Two electrons in a triple well, in one dimension

Two electrons (ħ = m = 1) move in the continuum on the whole line, in the potential v(x) = −2.5 exp(−(x + 2.25)²/0.5625) − 2 exp(−(x − 0.25)²/0.5625) − 2.5 exp(−(x − 2.25)²/0.5625). They have the softened Coulomb repulsion w(r) = 0.5/√(r² + 0.25). E is the lowest singlet, and E′ the lowest triplet.

Bounds, including those on v, orbital energies and Onsager's cost, are rounded outwards (lower ones down, upper ones up). Tabulated gaps come from the printed numbers.

Cutting the line at ±7 with Neumann conditions can only lower E, and v ≥ −0.001 outside. With one or two electrons out there, their repulsion dropped and the rest bounded as below, the energy is at least −1.457 − 0.001 = −1.458 or −2 × 0.001 = −0.002. So a lower bound for |x| < 7 holds on the whole line, up to −1.458.

Inside the cuts, orbitals 1 to 3 have energies of at least −1.457, −1.354, −0.899. Dropping w gives E ≥ −2 × 1.457 = −2.914.

Onsager: w is positive definite, so the two electrons with countercharges 0.6, 0.4 and 0.7 at −2.25, 0.25 and 2.25 have energy ≥ 0, self-terms included. In place of their repulsion, v gains 0.6w(|x + 2.25|) + 0.4w(|x − 0.25|) + 0.7w(|x − 2.25|), at a cost of ½(2 + 0.6² + 0.4² + 0.7²)w(0) + 0.28w(2) + 0.24w(2.5) + 0.42w(4.5) ≤ 1.667. The new levels inside the cuts give E ≥ −2 × 0.787 − 1.667 = −3.241, worse than dropping w.

A preliminary trial state gives E ≤ −2.68. Bazley's inequality w ≥ P[P(w + c)⁻¹P]⁻¹P − c holds for any projection P and shift c > 0. If P keeps the orbital products with energy under the cutoff −2.68 + c, all others stay at or above −2.68, and a finite matrix gives the bound. For the orbitals (1,1) alone, ⟨w⟩ ≈ 0.507 would become 1/1.419 − 0.3 ≈ 0.405 at c = 0.3. The cutoff −2.38 keeps (1,1), (1,2) and (2,2), where 1/(w + 0.3) ≈ [[1.419, −0.351, −0.191], [−0.351, 1.942, 0.388], [−0.191, 0.388, 1.346]]. From unrounded entries and orbital energies, H becomes [[−2.469, 0.120, 0.071], [0.120, −2.544, −0.146], [0.071, −0.146, −2.212]], which gives −2.687. The best trial state's main configurations in the first eight orbitals have these uncertified weights.
orbitals | energy | in that matrix's lowest state | in the best trial state
(1,2) | −1.457 − 1.354 = −2.811 | 0.6103 | 0.6153
(1,1) | −2 × 1.457 = −2.914 | 0.2870 | 0.2724
(2,2) | −2 × 1.354 = −2.708 | 0.1027 | 0.1047
(1,3) | −1.457 − 0.899 = −2.356 | left out | 0.0053
(2,3) | −1.354 − 0.899 = −2.253 | left out | 0.0018
(3,3) | −2 × 0.899 = −1.798 | left out | 0.0004
all others | – | under 0.0005 | 0.0001

Rayleigh–Ritz with walls at ±7 gives upper bounds, and gaps are relative to w's effect, 0.229.
c | cutoff | Neumann states | lower | upper | gap | time
0.3 | −2.38 | 3 | −2.6869 | −2.6783 | 3.8% | 30 ms
1.5 | −1.18 | 11 | −2.68526 | −2.68496 | 0.13% | 40 ms
3 | 0.32 | 31 | −2.685165 | −2.685079 | 0.038% | 40 ms
10 | 7.32 | 151 | −2.6851388 | −2.6851310 | 0.0034% | 60 ms
So −2.6851388 ≤ E ≤ −2.6851310. Even without w, the enclosures of the orbital energies would leave a gap of 2.7×10⁻⁶. The trial state has ⟨w⟩ ≈ 0.138 and largest natural occupations 1.283, 0.716, 0.001, under 0.001, with 0.94, 0.23 and 0.83 electrons nearest to x = −2.25, 0.25 and 2.25.

The same method encloses the other state.
state | bound without w (inside the cuts) | main orbitals and weight | lower | upper | minus E
lowest triplet | −2.811 | (1,2), 99% | −2.6785565 | −2.6785509 | [0.0065745, 0.0065879]

Other repulsions give:
w | E | E′ − E
0.05/√(r² + 0.25) | [−2.86591, −2.86589] | [0.06921, 0.06924]
0.125/√(r² + 0.25) | [−2.81301, −2.81299] | [0.03638, 0.03641]
0.25/√(r² + 0.25) | [−2.76009, −2.76008] | [0.01655, 0.01658]
0.75/√(r² + 0.25) | [−2.61835, −2.61833] | [0.00341, 0.00345]